Spin-polarized electrons in a Landau level at ν = 1/2 with V₁ and V₃ repulsion: bounds in the thermodynamic limit

Spin-polarized electrons are restricted to a Landau level of the infinite plane, at filling ν = 1/2. Pairs of relative angular momentum m have the energies V₁ = 1 and V₃ = 0.1, and the others none. The magnetic length is 1. Bound e, the least energy per particle of a translation-invariant state.

Bounds are rounded outwards (lower ones down, upper ones up). Gaps come from the printed numbers.

Uniform Hartree–Fock has e₀ = 2ν Σ V_m = 1.1. Fourier components b_G of the local filling add Σ b_G² U(G)/(2ν), where U = 4 Σ V_m L_m(G²) exp(−G²/2) = (22/5 − (26/5) G² + (3/5) G⁴ − (1/15) G⁶) exp(−G²/2). These periodic states (the crystals are triangular), averaged over translations, bound e from above. Each shows its first shells with |b_G| > 0.002, with U at the unrounded G, and r collects the other shells and the rounding.
Stripes of wave number 1.65, G ≈ 1.65, 4.95, 8.25: e₀ + 1·[2·0.318²·(−1.706) + 2·0.106²·(−0.004) + 2·0.064²·(−3×10⁻¹¹) + r] ≤ 0.755, with r ≈ −0.0007.
Electron crystal, G ≈ 1.90, 3.30, 5.04: e₀ + 1·[6·0.199²·(−1.590) + 6·0.043²·(−0.291) + 12·0.005²·(−0.003) + r] ≤ 0.718, with r ≈ −0.001.
Two-electron bubbles, G ≈ 1.35, 2.33, 2.69: e₀ + 1·[6·0.173²·(−1.395) + 6·0.045²·(−1.111) + 6·0.068²·(−0.723) + r] ≤ 0.810, with r ≈ −0.006.
Three-electron bubbles, G ≈ 1.10, 1.90, 2.20: e₀ + 1·[6·0.169²·(−0.616) + 6·0.053²·(−1.590) + 6·0.066²·(−1.270) + r] ≤ 0.931, with r ≈ −0.004.

The pair projector on m has the Fourier transform 4π L_m(q²) exp(−q²/2), with Laguerre's L_m. A positive-definite interaction costs at least its Hartree energy less its self-energy, which for that projector is ν − (−1)^m per particle. Pairs with even m don't occur, so their energies can be changed freely, and the others can be lowered. So use any pair energies w_m with w_m ≤ V_m for odd m and P(x) = Σ w_m L_m(x) ≥ 0 for x = q² ≥ 0. Then e ≥ −(1/2) Σ_even w_m + (3/2) Σ_odd w_m.
With w₀, …, w₄ = 2.3, 1, 0.46, 0.1, 0.01, Σ w_m L_m(x) = 3.87 − 2.26 x + 0.82 x²/2! − 0.14 x³/3! + 0.01 x⁴/4!. An exact root count shows P ≥ 0, with local minima of 0.0033 at q ≈ 2.00 and 1.4 at q ≈ 4.85. So e ≥ (−1/2)·2.77 + (3/2)·1.1 ≥ 0.265.
With w₀, …, w₈ = 2.006, 1, 0.527, 0.1, 0.132, 0, −0.045, −0.02, 0.001, Σ w_m L_m(x) = 3.701 − 2.48 x + 0.552 x²/2! + 0.916 x³/3! − 1.173 x⁴/4! + 0.634 x⁵/5! − 0.157 x⁶/6! + 0.012 x⁷/7! + 0.001 x⁸/8!. An exact root count shows P ≥ 0, with local minima of 0.0029 at q ≈ 1.89, 0.0082 at q ≈ 2.47 and 44 at q ≈ 4.85. So e ≥ (−1/2)·2.621 + (3/2)·1.08 ≥ 0.309.

The table gives the best such bound, with w_m to six places, as more m are used, so its rows are separate certificates that can beat the more coarsely rounded working above. It also describes the dual optimum (uncertified): the rings where P = 0, which carry all its structure factor, and its pairs per particle in each channel, which would be 1 without correlations.
m ≤ | e ≥ | gap | first rings, q | pairs, m = 1, 3, … | time
0 | 0.000 | 188% | – | – | 7 ms
2 | 0.000 | 188% | – | – | 0.6 s
4 | 0.266 | 118% | 2.00, 4.92 | 2×10⁻⁶, 2.67 | 0.4 s
6 | 0.266 | 118% | 2.00, 4.92 | 2×10⁻⁶, 2.67, 1.07 | 0.4 s
8 | 0.312 | 106% | 1.89, 2.47, 4.93 | 0.08, 2.31, 0.86, 0 | 0.3 s
12 | 0.315 | 105% | 1.88, 2.44, 4.82 | 0.09, 2.30, 0.84, 0 | 0.4 s
20 | 0.315 | 105% | 1.88, 2.44, 4.80 | 0.09, 2.30, 0.83, 0 | 0.5 s
32 | 0.317 | 105% | 1.86, 2.39, 4.77 | 0.09, 2.31, 0.78, 0.03 | 0.8 s
So 0.317 ≤ e ≤ 0.718, with the lower bound from the row m ≤ 32, whose own certificate isn't printed. Gaps are shares of e₀ − 0.718 = 0.382, and include the trial state's error.

Other fillings, with m ≤ 20:
ν | e ≥ | e ≤ | best state tried
1/6 | 0.000 | 0 | Laughlin 1/5 with quasiholes
1/4 | 0.000 | 0.058 | electron crystal
1/3 | 0.019 | 0.212 | electron crystal
2/5 | 0.102 | 0.394 | electron crystal